Two electrons and a fixed charge of −0.5 in a trap, lowest ³Pᵉ state: a lower bound from the local energy, built term by term

Electrons 1 and 2 move around a fixed centre of charge −0.5. Their distances from it are a and b, and from each other u, and ∇ acts on the coordinates of both. A harmonic trap of frequency 0.15 pulls both towards the centre. E is the lowest level with orbital angular momentum 1 and even parity. In atomic units
  H = −∇²/2 + V, with V = 1/(2a) + 1/(2b) + 1/u + 9a²/800 + 9b²/800.
A large variational calculation gives E ≈ 1.198359 (computed). The task is to prove a lower bound without a basis set.

The configurations are |a − b| ≤ u ≤ a + b. The cosines of the triangle's angles at 1, 2 and the centre are c₁ = (a² + u² − b²)/(2au), c₂ = (b² + u² − a²)/(2bu) and c = (a² + b² − u²)/(2ab). The Cartesian coordinates x₁, y₁, x₂, y₂ are measured from the centre. The lowest state with angular momentum 0 about the z axis is unique and has no nodes beyond those that its symmetry forces, so it is χ times a function of a, b and u that is symmetric in a and b, where χ = x₁y₂ − y₁x₂. As ∇²χ = 0, ∇²(χf) = χΔf, where Δf = ∇²f + 2∇χ·∇f/χ. Then
  |∇a|² = 1, |∇b|² = 1, |∇u|² = 2, ∇a·∇b = 0, ∇a·∇u = c₁, ∇b·∇u = c₂, Δa = 4/a, Δb = 4/b, Δu = 8/u.

The local energy of φ = χ exp(−S) is
  W = Hφ/φ = V + ΔS/2 − |∇S|²/2.
For any state ψ of this form, integration by parts gives ⟨ψ|H − W|ψ⟩ = ∫|∇ψ − ψ∇φ/φ|²/2 ≥ 0, so E ≥ inf W (Barta's inequality). Here S must be finite inside the region. It may have cusps, but no kink across a surface, which would add a delta function to W. W is concave in the coefficients of S, so optimizing them is a convex problem with one constraint for each configuration, and only a few constraints are active. Adding a multiple of f to S changes W at the rate Δf/2 − ∇S·∇f. It can raise the best bound by at most its coefficient times the sum of these rates, weighted by the active constraints' Lagrange multipliers. Limits are for ε → 0⁺. Where W diverges, the constraint is that its leading coefficient is not negative, and the rates are those of that coefficient. The rates use the printed coefficients. Multipliers and optimized values are only computed. The multipliers add up to 1, apart from those where W diverges, and negligible ones are left out. “Proved” means that W ≥ the bound, with its denominators cleared, was verified rigorously for all configurations by Bernstein subdivision. Proved bounds are rounded down, and the gaps and their percentages come from the bounds and E as printed.

Start with S = α(a + b) + βu + γ(a² + b²), for which
  W = (4α + 1)/(2a) + (4α + 1)/(2b) + (4β + 1)/u + 10γ − β² + 9a²/800 + 9b²/800 − (α + 2γa)²/2 − (α + 2γb)²/2 − βc₁(α + 2γa) − βc₂(α + 2γb).
With γ = 0.075, β = −0.1 and α = −0.1, E ≥ 1.172 is proved, which leaves a gap of 0.026 to the computed E.
At the optimum, the active constraints are:
  (1) a = 4.3, b = 4.3, u = 6.5 (98° apart as seen from the centre): multiplier 1
  (2) a = 2/ε, b = 1/ε, u = 1/ε (both far away, in line on the same side of the centre): ε²W → 9/160 − 10γ², multiplier 1.3
Constraint (1) lies on a = b, where
  W = −β²(4b² − u²)/(4b²) + (4α + 1)/b + (4β + 1)/u + 10γ + 9b²/400 − (α + 0.5βu/b + 2γb)².

Each new term comes from a scan of simple ones, with constants sized from the variational wave function. Every candidate in turn is added, with all the coefficients roughly optimized, and one is picked by how much of the gap it closes, with a penalty for a long Δf. The other candidates shown are sampled afterwards, favouring those that gain, but leaving out any that beat it or nearly tie. Pairs of the candidates shown are tried too, though some may be skipped. A pair is kept only if it looks clearly better than those tried that include the term picked and have no tiny coefficient. The search also tries dropping a term that it added earlier, or changing any constant in it. These tries are reported only when they are adopted.

Round 1. About 120 candidates are tried for a term δf, including these:
  f = ln(10 + a + u) + ln(10 + b + u), Δf = 4/(a(10 + a + u)) + 8/(u(10 + a + u)) − (3 + 2c₁)/(10 + a + u)² + 4/(b(10 + b + u)) + 8/(u(10 + b + u)) − (3 + 2c₂)/(10 + b + u)².
  f = (a − b)²/(10 + a + b)², Δf = 8(a − b)/(a(10 + a + b)²) − 8(a − b)/(b(10 + a + b)²) + 4/(10 + a + b)² − 8(a − b)²/(a(10 + a + b)³) − 8(a − b)²/(b(10 + a + b)³) + 12(a − b)²/(10 + a + b)⁴.
  f = ln(50 + a²) + ln(50 + b²), Δf = 10/(50 + a²) − 4a²/(50 + a²)² + 10/(50 + b²) − 4b²/(50 + b²)².
  f = (a − b)²/(3 + a + b)², Δf = 8(a − b)/(a(3 + a + b)²) − 8(a − b)/(b(3 + a + b)²) + 4/(3 + a + b)² − 8(a − b)²/(a(3 + a + b)³) − 8(a − b)²/(b(3 + a + b)³) + 12(a − b)²/(3 + a + b)⁴.
  f = ln(200 + a² + u²) + ln(200 + b² + u²), Δf = 30/(200 + a² + u²) − 4a²/(200 + a² + u²)² − 8u²/(200 + a² + u²)² − 8auc₁/(200 + a² + u²)² + 30/(200 + b² + u²) − 4b²/(200 + b² + u²)² − 8u²/(200 + b² + u²)² − 8buc₂/(200 + b² + u²)².
With all the coefficients optimized again:
  f | rates at (1), (2) | weighted sum | best δ | bound
  ln(10 + a + u) + ln(10 + b + u) | −0.012, 0 | −0.012 | −1.4 | 1.1875
  (a − b)²/(10 + a + b)² | 0.0058, 0 | 0.0058 | 1.5 | 1.1818
  ln(50 + a²) + ln(50 + b²) | 0.012, 0 | 0.012 | 0.89 | 1.1846
  (a − b)²/(3 + a + b)² | 0.015, 0 | 0.015 | 0.58 | 1.1817
  ln(200 + a² + u²) + ln(200 + b² + u²) | 0.013, 0 | 0.013 | 0.84 | 1.1843
Keep ln(10 + a + u) + ln(10 + b + u), so that S = α(a + b) + βu + γ(a² + b²) + δ(ln(10 + a + u) + ln(10 + b + u)).
With δ = −1.37, γ = 0.075, β = 0.024 and α = −0.04, E ≥ 1.1871 is proved, which leaves a gap of 0.011.
At the optimum, the active constraints are:
  (1) a = 4.33, b = 4.31, u = 6.96 (107° apart as seen from the centre): multiplier 1
  (2) a = 2/ε, b = 1/ε, u = 1/ε (both far away, in line on the same side of the centre): ε²W → 9/160 − 10γ², multiplier 1.3
  (3) a = ε + ε², b = ε, u = ε² (both at the centre, in line on the same side of the centre): ε²W → 4β + 4δ/5 + 1, multiplier 0.024

Round 2. About 110 candidates are tried for a term ηf, including these:
  f = ln(50 + a²) + ln(50 + b²).
  f = ab/(30 + a + b)², Δf = 4a/(b(30 + a + b)²) + 4b/(a(30 + a + b)²) − 12a/(30 + a + b)³ − 12b/(30 + a + b)³ + 12ab/(30 + a + b)⁴.
  f = ln(3 + a + b), Δf = 4/(a(3 + a + b)) + 4/(b(3 + a + b)) − 2/(3 + a + b)².
  f = ab/(10 + a + b)², Δf = 4a/(b(10 + a + b)²) + 4b/(a(10 + a + b)²) − 12a/(10 + a + b)³ − 12b/(10 + a + b)³ + 12ab/(10 + a + b)⁴.
  f = ln(100 + a² + b²), Δf = 20/(100 + a² + b²) − 4a²/(100 + a² + b²)² − 4b²/(100 + a² + b²)².
  f = ln(10 + a + b), Δf = 4/(a(10 + a + b)) + 4/(b(10 + a + b)) − 2/(10 + a + b)².
With all the coefficients optimized again:
  f | rates at (1), (2), (3) | weighted sum | best η | bound
  ln(50 + a²) + ln(50 + b²) | 0.014, 0, 0 | 0.014 | 0.40 | 1.1915
  ab/(30 + a + b)² | −0.00023, 0, 0 | −0.00023 | −18 | 1.1910
  ln(3 + a + b) | −0.0067, 0, 0 | −0.0067 | −0.33 | 1.1889
  ab/(10 + a + b)² | −0.0017, 0, 0 | −0.0017 | −5.0 | 1.1949
  ln(100 + a² + b²) | 0.011, 0, 0 | 0.011 | 0.83 | 1.1944
  ln(10 + a + b) | −0.0025, 0, 0 | −0.0025 | −0.43 | 1.1884
Keep ab/(10 + a + b)², so that S = α(a + b) + βu + γ(a² + b²) + δ(ln(10 + a + u) + ln(10 + b + u)) + ηab/(10 + a + b)².
With η = −5, δ = −1.34, γ = 0.0746, β = 0.018 and α = −0.003, E ≥ 1.1948 is proved, which leaves a gap of 0.0036.
At the optimum, the active constraints are:
  (1) a = 5.24, b = 3.31, u = 6.34 (93° apart as seen from the centre): multiplier 0.96
  (2) a = 12, b = 5, u = 17 (in line on opposite sides of the centre): multiplier 0.04
  (3) a = ε + ε², b = ε, u = ε² (both at the centre, in line on the same side of the centre): ε²W → 4β + 4δ/5 + 1, multiplier 0.0094

Round 3. About 100 candidates are tried for a term ζf, including these:
  f = ab/(20 + a + b + u), Δf = 4a/(b(20 + a + b + u)) + 4b/(a(20 + a + b + u)) − 2a(3 + c₂)/(20 + a + b + u)² − 8ab/(u(20 + a + b + u)²) − 2b(3 + c₁)/(20 + a + b + u)² + 4ab(2 + c₁ + c₂)/(20 + a + b + u)³.
  f = au/(a + u) + bu/(b + u).
  f = ln(50 + a²) + ln(50 + b²).
  f = ln(3 + a + b).
  f = au/(3 + a + u) + bu/(3 + b + u).
  f = b/(30 + a + u) + a/(30 + b + u).
With all the coefficients optimized again:
  f | rates at (1), (2), (3) | weighted sum | best ζ | bound
  ab/(20 + a + b + u) | 0.013, −0.11, 0 | 0.0081 | 0.23 | 1.1959
  au/(a + u) + bu/(b + u) | 0.010, −1.1, 8 | 0.041 | 0.0037 | 1.1950
  ln(50 + a²) + ln(50 + b²) | 0.017, −0.21, 0 | 0.0079 | 0.24 | 1.1960
  ln(3 + a + b) | −0.00095, −0.088, 0 | −0.0044 | −0.43 | 1.1961
  au/(3 + a + u) + bu/(3 + b + u) | 0.021, −1.1, 0 | −0.024 | −0.017 | 1.1952
  b/(30 + a + u) + a/(30 + b + u) | 0.00043, −0.018, 0 | −0.00031 | −1.8 | 1.1951
Keep ln(3 + a + b), so that S = α(a + b) + βu + γ(a² + b²) + δ(ln(10 + a + u) + ln(10 + b + u)) + ηab/(10 + a + b)² + ζ ln(3 + a + b).
With ζ = −0.4, η = −6.5, δ = −1.32, γ = 0.0727, β = 0.014 and α = 0.0574, E ≥ 1.196 is proved, which leaves a gap of 0.0024.
At the optimum, the active constraints are:
  (1) a = 4.8, b = 2.8, u = 5.5 (89° apart as seen from the centre): multiplier 0.69
  (2) a = 6.1, b = 6.1, u = 9.4 (101° apart as seen from the centre): multiplier 0.31
  (3) a = ε + ε², b = ε, u = ε² (both at the centre, in line on the same side of the centre): ε²W → 4β + 4δ/5 + 1, multiplier 0.0016

Round 4. About 90 candidates are tried for a term κf, including these:
  f = u²/(3 + a + b), Δf = 20/(3 + a + b) − 4u²/(a(3 + a + b)²) − 4u²/(b(3 + a + b)²) − 4u(c₁ + c₂)/(3 + a + b)² + 4u²/(3 + a + b)³.
  f = ab/(30 + a + b), Δf = 4a/(b(30 + a + b)) + 4b/(a(30 + a + b)) − 6a/(30 + a + b)² − 6b/(30 + a + b)² + 4ab/(30 + a + b)³.
  f = ln(5 + u), Δf = 8/(u(5 + u)) − 2/(5 + u)².
  f = ln(200 + a² + u²) + ln(200 + b² + u²).
  f = u²/(10 + a + b), Δf = 20/(10 + a + b) − 4u²/(a(10 + a + b)²) − 4u²/(b(10 + a + b)²) − 4u(c₁ + c₂)/(10 + a + b)² + 4u²/(10 + a + b)³.
  f = ln(2 + u), Δf = 8/(u(2 + u)) − 2/(2 + u)².
With all the coefficients optimized again:
  f | rates at (1), (2), (3) | weighted sum | best κ | bound
  u²/(3 + a + b) | 0.31, −0.45, 0 | 0.074 | 0.011 | 1.19676
  ab/(30 + a + b) | 0.0461, −0.113, 0 | −0.0032 | −0.039 | 1.19622
  ln(5 + u) | 0.019, −0.052, 0.8 | −0.0017 | −0.57 | 1.19684
  ln(200 + a² + u²) + ln(200 + b² + u²) | 0.0515, −0.103, 0 | 0.0036 | 0.36 | 1.19674
  u²/(10 + a + b) | 0.22, −0.37, 0 | 0.037 | 0.021 | 1.19672
  ln(2 + u) | 0.022, −0.067, 2 | −0.0024 | −0.028 | 1.19616
Keep ln(5 + u), so that S = α(a + b) + βu + γ(a² + b²) + δ(ln(10 + a + u) + ln(10 + b + u)) + ηab/(10 + a + b)² + ζ ln(3 + a + b) + κ ln(5 + u).
With κ = −0.6, ζ = −0.56, η = −6.2, δ = −0.67, γ = 0.07363, β = 0.004 and α = 0.0296, E ≥ 1.19679 is proved, which leaves a gap of 0.0016.
At the optimum, the active constraints are:
  (1) a = 3.57, b = 3.57, u = 5.17 (93° apart as seen from the centre): multiplier 0.4
  (2) a = 5.8, b = 5.8, u = 8 (87° apart as seen from the centre): multiplier 0.37
  (3) a = 5.89, b = 2.26, u = 8.15 (in line on opposite sides of the centre): multiplier 0.19
  (4) a = 5.94, b = 3.06, u = 7.47 (108° apart as seen from the centre): multiplier 0.04
  (5) a = ε + ε², b = ε, u = ε² (both at the centre, in line on the same side of the centre): ε²W → 4β + 4δ/5 + 4κ/5 + 1, multiplier 0.0077

Round 5. About 60 candidates are tried for a term νf, including these:
  f = ab/(30 + a + b).
  f = b²/(3 + a + u)² + a²/(3 + b + u)².
  f = ln(2 + a + b − u), Δf = 4/(a(2 + a + b − u)) + 4/(b(2 + a + b − u)) − 8/(u(2 + a + b − u)) − 2(2 − c₁ − c₂)/(2 + a + b − u)².
  f = ln(30 + a² + b² + u²), Δf = 12(100 + 3a² + 3b² + 2u²)/(30 + a² + b² + u²)².
  f = ab/(50 + a + b + u), Δf = 4a/(b(50 + a + b + u)) + 4b/(a(50 + a + b + u)) − 2a(3 + c₂)/(50 + a + b + u)² − 8ab/(u(50 + a + b + u)²) − 2b(3 + c₁)/(50 + a + b + u)² + 4ab(2 + c₁ + c₂)/(50 + a + b + u)³.
  f = u²/(30 + a + b), Δf = 20/(30 + a + b) − 4u²/(a(30 + a + b)²) − 4u²/(b(30 + a + b)²) − 4u(c₁ + c₂)/(30 + a + b)² + 4u²/(30 + a + b)³.
  f = (a − u)²/(10 + a + u)³ + (b − u)²/(10 + b + u)³.
With all the coefficients optimized again:
  f | rates at (1), (2), (3), (4), (5) | weighted sum | best ν | bound
  ab/(30 + a + b) | 0.0355, −0.0943, 0.0917, 0.0246, 0 | −0.0023 | −0.023 | 1.19687
  b²/(3 + a + u)² + a²/(3 + b + u)² | 0.023, 0.0024, −0.0096, −0.0040, 0 | 0.0081 | 0.15 | 1.19763
  ln(2 + a + b − u) | −0.024, −0.083, 0.37, 0.031, −2 | 0.016 | no gain (meaning under about 1% of what is left to gain)
  ln(30 + a² + b² + u²) | 0.102, −0.0909, −0.0451, −0.0414, 0 | −0.0031 | no gain
  ab/(50 + a + b + u) | 0.021, −0.057, 0.054, 0.015, 0 | −0.0018 | −0.053 | 1.19689
  u²/(30 + a + b) | 0.151, −0.0822, −0.117, −0.0456, 0 | 0.0059 | 0.014 | 1.19693
  (a − u)²/(10 + a + u)³ + (b − u)²/(10 + b + u)³ | 0.000475, 0.000251, −0.00150, −0.000370, 0 | −0.000017 | no gain
Keep b²/(3 + a + u)² + a²/(3 + b + u)², so that S = α(a + b) + βu + γ(a² + b²) + δ(ln(10 + a + u) + ln(10 + b + u)) + ηab/(10 + a + b)² + ζ ln(3 + a + b) + κ ln(5 + u) + ν(b²/(3 + a + u)² + a²/(3 + b + u)²).
With ν = 0.15, κ = −0.704, ζ = −0.604, η = −4.7, δ = −0.577, γ = 0.0743, β = 0.0062 and α = 0.0093, E ≥ 1.19761 is proved, which leaves a gap of 0.00075.

In all, S = 0.0093(a + b) + 0.0062u + 0.0743(a² + b²) − 0.577(ln(10 + a + u) + ln(10 + b + u)) − 4.7ab/(10 + a + b)² − 0.604 ln(3 + a + b) − 0.704 ln(5 + u) + 0.15(b²/(3 + a + u)² + a²/(3 + b + u)²)
gives E ≥ 1.19761. The gap is 2.8% of the first one. Optimized, all the terms give 1.19763, and leaving out one that was added earlier would give:
  without ln(10 + a + u) + ln(10 + b + u): 1.1957
  without ab/(10 + a + b)²: 1.1928
  without ln(3 + a + b): 1.1952
  without ln(5 + u): 1.19647